Bounds on the lowest ²Σ⁺ and ⁴Σ⁺ levels of LiHe₂⁴⁺ (line, R = 1 bohr)

Three electrons move in the continuum around fixed nuclei: Li, He(1) and He(2) lie on a line in that order, with spacing R, where R = 1. In atomic units Ĥ = h₁ + h₂ + h₃ + 1/r₁₂ + 1/r₁₃ + 1/r₂₃, with h = −∇²/2 − 3/r_Li − 2/r_He(1) − 2/r_He(2). Energies omit the nuclear repulsion, 4/1 + 6/1 + 6/2 = 13. The point group is C∞v, of whose rotations about the z axis only multiples of 45° are used to sort the states. In each of the sectors ²Σ⁺ (totally symmetric) and ⁴Σ⁺, the levels are E₀ ≤ E₁ ≤ …, with each multiplet counted once. Enclose E₀.

Bounds are rounded outwards (lower ones and ρ down, upper ones up). Percentage gaps come from the printed numbers.

The simplest bound unites the centres. With the hydrogen-like g_A = −∇²/2 − 7/r_A, h = (3/7)g_Li + (2/7)g_He(1) + (2/7)g_He(2), so dropping the repulsion and filling each g's shells gives at least −55.125 for doublets (1s² 2s) and −36.75 for quartets (1s 2s 2p). The states of h below −1.09 are counted by the eigenvalues above 1 of its Birman–Schwinger kernel. Expanding that in 1950 Sturmians, with a bound on the rest, shows that eigenvalue number 32 is at most 0.973, so there are only 31: 11×σ + 6×π + 3×δ + φ. Gaussian orbitals |i⟩ approximate those, and 3×π + 4×σ + δ more allow for correlation. Bounds on their residuals prove h ≥ Σ eᵢ|i⟩⟨i| − 1.09(1 − P), where P projects on all 43. These are the main ones used below, with their radius about the centre of charge, their mean inverse distance from each kind of centre (which shows where they sit) and their e:

orbital | √⟨r²⟩ | ⟨1/r_Li⟩ | ⟨1/r_He(1)⟩ | ⟨1/r_He(2)⟩ | e
1σ | 0.865 | 2.52 | 1.45 | 0.64 | −7.825
2σ | 0.967 | 1.33 | 1.70 | 1.37 | −6.193
3σ | 1.27 | 0.90 | 1.36 | 1.74 | −4.366
1π | 1.29 | 0.87 | 0.96 | 0.66 | −3.749
4σ | 1.8 | 0.82 | 0.70 | 0.53 | −3.003
5σ | 2.1 | 0.70 | 0.67 | 0.56 | −2.536
1δ | 2.0 | 0.55 | 0.59 | 0.49 | −2.196
6σ | 2.7 | 0.44 | 0.59 | 0.63 | −1.976
1φ | 3.0 | 0.37 | 0.38 | 0.35 | −1.390

Without repulsion a configuration has its bare energy, the sum of its e. Bazley's projection restores part of the repulsion: by Cauchy–Schwarz, 1/r₁₂ is at least the operator that is (Q r₁₂ Q)⁻¹ on a set Q of orbital pairs and 0 elsewhere. One use of it is to split Ĥ into pairs, as half the sum of hᵢ + hⱼ + 2/rᵢⱼ. Each term is then above −12.553 (³Σ⁺) as a triplet and −13.163 (¹Σ⁺) as a singlet. That gives (3/4)(−12.553 − 13.163) ≥ −19.287 for doublets, which have on average 3/2 pairs of each kind, and (3/2)(−12.553) ≥ −18.830 for quartets, whose three pairs are all triplets. With the three projected repulsions kept together, a state with an electron outside P is only known to lie above the other two electrons' bound plus that electron's −1.09. That is a ceiling on the bounds, at −14.291 − 1.09 = −15.381 for doublets and −13.263 − 1.09 = −14.353 for quartets. With all pairs in Q, the sectors with the lowest bounds are:

sector | lowest configuration | bare | configurations | E₀ ≥
²Σ⁺ | (1σ)² 2σ | −7.825 − 7.825 − 6.193 = −21.843 | 2990 | −18.764
²Π | (1σ)² 1π | −7.825 − 7.825 − 3.749 = −19.399 | 4382 | −16.544
²Δ | (1σ)² 1δ | −7.825 − 7.825 − 2.196 = −17.846 | 3284 | −15.507
²Φ | (1σ)² 1φ | −7.825 − 7.825 − 1.390 = −17.040 | 2238 | ceiling
⁴Σ⁺ | 1σ 2σ 3σ | −7.825 − 6.193 − 4.366 = −18.384 | 1265 | −16.172
⁴Π | 1σ 2σ 1π | −7.825 − 6.193 − 3.749 = −17.767 | 2070 | −15.576
⁴Δ | 1σ 2σ 1δ | −7.825 − 6.193 − 2.196 = −16.214 | 1523 | −14.489
⁴Φ | 1σ 2σ 1φ | −7.825 − 6.193 − 1.390 = −15.408 | 1030 | ceiling
⁴Σ⁻ | 1σ (1π)² | −7.825 − 3.749 − 3.749 = −15.323 | 1020 | ceiling

The next bare energies in ²Σ⁺ are 1σ (2σ)² at −20.211, (1σ)² 3σ at −20.016 and (1σ)² 4σ at −18.653. The next bare energies in ⁴Σ⁺ are 1σ 2σ 4σ at −17.021, 1σ 2σ 5σ at −16.554 and 1σ 2σ 6σ at −15.994. With Q limited to pairs of the lowest orbitals (27 s in all), the ceiling and the first two levels' bounds are:

orbitals | ²Σ⁺ ceiling | E₀ ≥ | E₁ ≥ | ⁴Σ⁺ ceiling | E₀ ≥ | E₁ ≥
2 | −15.519 | −19.052 | −18.796 | −14.420 | −17.697 | −16.334
3 | −15.502 | −18.981 | −17.674 | −14.385 | −16.342 | −16.299
5 | −15.495 | −18.972 | −17.671 | −14.385 | −16.342 | −16.299
8 | −15.473 | −18.941 | −17.653 | −14.382 | −16.335 | −15.829
12 | −15.465 | −18.918 | −17.615 | −14.375 | −16.294 | −15.197
18 | −15.457 | −18.903 | −17.604 | −14.373 | −16.275 | −15.176
31 | −15.451 | −18.891 | −17.587 | −14.370 | −16.258 | −15.168
37 | −15.409 | −18.820 | −17.518 | −14.359 | −16.216 | −15.141
43 | −15.381 | −18.764 | −17.473 | −14.353 | −16.172 | −15.124

For a normalized ψ of K symmetrized correlated Gaussians, λ = ⟨Ĥ⟩ is an upper bound and r = (Ĥ − λ)ψ is the residual. If λ < ρ ≤ E₁, then (Ĥ − E₀)(Ĥ − ρ) ≥ 0, which gives Temple's E₀ ≥ λ − ‖r‖²/(ρ − λ). Even with half its kinetic energy, h is certified to stay above −13.4. So with T the electrons' kinetic energy and any s > 0, Ĥ + c ≥ (T + s)/2 for c = 40.2 + s/2. Dividing the product by Ĥ + c discounts the residual's short wavelengths, and gives the weighted bound E₀ ≥ λ − μ(ρ + c)/(ρ − λ) for a certified μ ≥ 2⟨r|(T + s)⁻¹|r⟩. Both norms are rounded up far enough to cover the rounding of λ.

²Σ⁺ has ρ = −17.473, s = 10 and c = 45.2:

K | λ | ‖r‖² | μ | Temple's bound | weighted bound | seconds
4 | −18.097 | 43.0 | 0.657 | −87.1 | −47.291 | 0.1
8 | −18.386 | 30.2 | 0.319 | −51.5 | −28.074 | 0.3
16 | −18.517 | 23.0 | 0.151 | −40.6 | −22.528 | 0.7
32 | −18.585 | 14.6 | 0.0636 | −31.8 | −20.171 | 2.0
64 | −18.611 | 9.13 | 0.0195 | −26.64 | −19.087 | 7.1
128 | −18.618 | 5.21 | 0.00504 | −23.17 | −18.741 | 25
256 | −18.6203 | 2.69 | 0.00106 | −20.97 | −18.6460 | 99

In the last row ρ − λ = 1.1473, so the weighted bound subtracts 0.00106·27.727/1.1473 ≤ 0.0257.

⁴Σ⁺ has ρ = −15.124, s = 10 and c = 45.2:

K | λ | ‖r‖² | μ | Temple's bound | weighted bound | seconds
4 | −15.757 | 38.3 | 0.489 | −76.3 | −38.992 | 0.1
8 | −15.940 | 28.3 | 0.250 | −50.7 | −25.155 | 0.3
16 | −16.052 | 18.4 | 0.109 | −35.9 | −19.585 | 0.8
32 | −16.100 | 12.1 | 0.0413 | −28.5 | −17.373 | 2.2
64 | −16.118 | 6.85 | 0.0122 | −23.01 | −16.488 | 7.3
128 | −16.1230 | 4.47 | 0.00325 | −20.60 | −16.2209 | 25
256 | −16.1241 | 1.85 | 0.000632 | −17.98 | −16.1432 | 100

In the last row ρ − λ = 1.0001, so the weighted bound subtracts 0.000632·30.076/1.0001 ≤ 0.0191.

Here are the lower bounds together. In brackets is each one's gap to the best upper bound, relative to the ionization energy (the ion's ground energy, from a separate trial function, less this level's upper bound: −14.211 + 18.620 = 4.409 for ²Σ⁺) and the mean electron repulsion (2.181 for ⁴Σ⁺).

method | ²Σ⁺ | ⁴Σ⁺
united centres | −55.125 (828%) | −36.75 (946%)
bare | −21.843 (73%) | −18.384 (104%)
pairs | −19.287 (15%) | −18.830 (124%)
Bazley, 43 orbitals | −18.764 (3.3%) | −16.172 (2.2%)
Temple | −20.97 (53%) | −17.98 (85%)
weighted | −18.6460 (0.58%) | −16.1432 (0.88%)
E₀ ∈ | [−18.6460, −18.6203] | [−16.1432, −16.1241]

⁴Σ⁺ − ²Σ⁺ is in [2.4771, 2.5219], and the first row whose bound on ⁴Σ⁺ proves that order is "bare". Adding 13 for the centres puts ²Σ⁺ above −5.646, at least 3.576 above separated ground-state Li⁺ + He⁺ + He²⁺ (at most −(3 − 5/16)² − 2 ≤ −9.222, by a screened 1s² trial function). Adding 13 for the centres puts ⁴Σ⁺ above −3.144, at least 5.356 above separated ground-state Li²⁺ + He⁺ + He⁺ (−9/2 − 2 − 2 = −8.5). The lowest doublet is ²Σ⁺, as the same methods give ²Π ≥ −16.544, ²Δ ≥ −15.507 and at least −15.381 in every other sector. The lowest quartet is ⁴Σ⁺, as the same methods give ⁴Π ≥ −15.576, ⁴Δ ≥ −14.489 and at least −14.353 in every other sector. The last trial functions have these means, which are not bounds (Σ runs over the electrons or their pairs, and equivalent centres are averaged):

state | kinetic energy | r₁₂ | Σ1/rᵢⱼ | Σ1/r_Li | Σ1/r_He(1) | Σ1/r_He(2)
²Σ⁺ | 9.922 | 1.37 | 2.947 | 5.655 | 4.235 | 3.028
⁴Σ⁺ | 11.515 | 1.65 | 2.181 | 4.628 | 4.318 | 3.650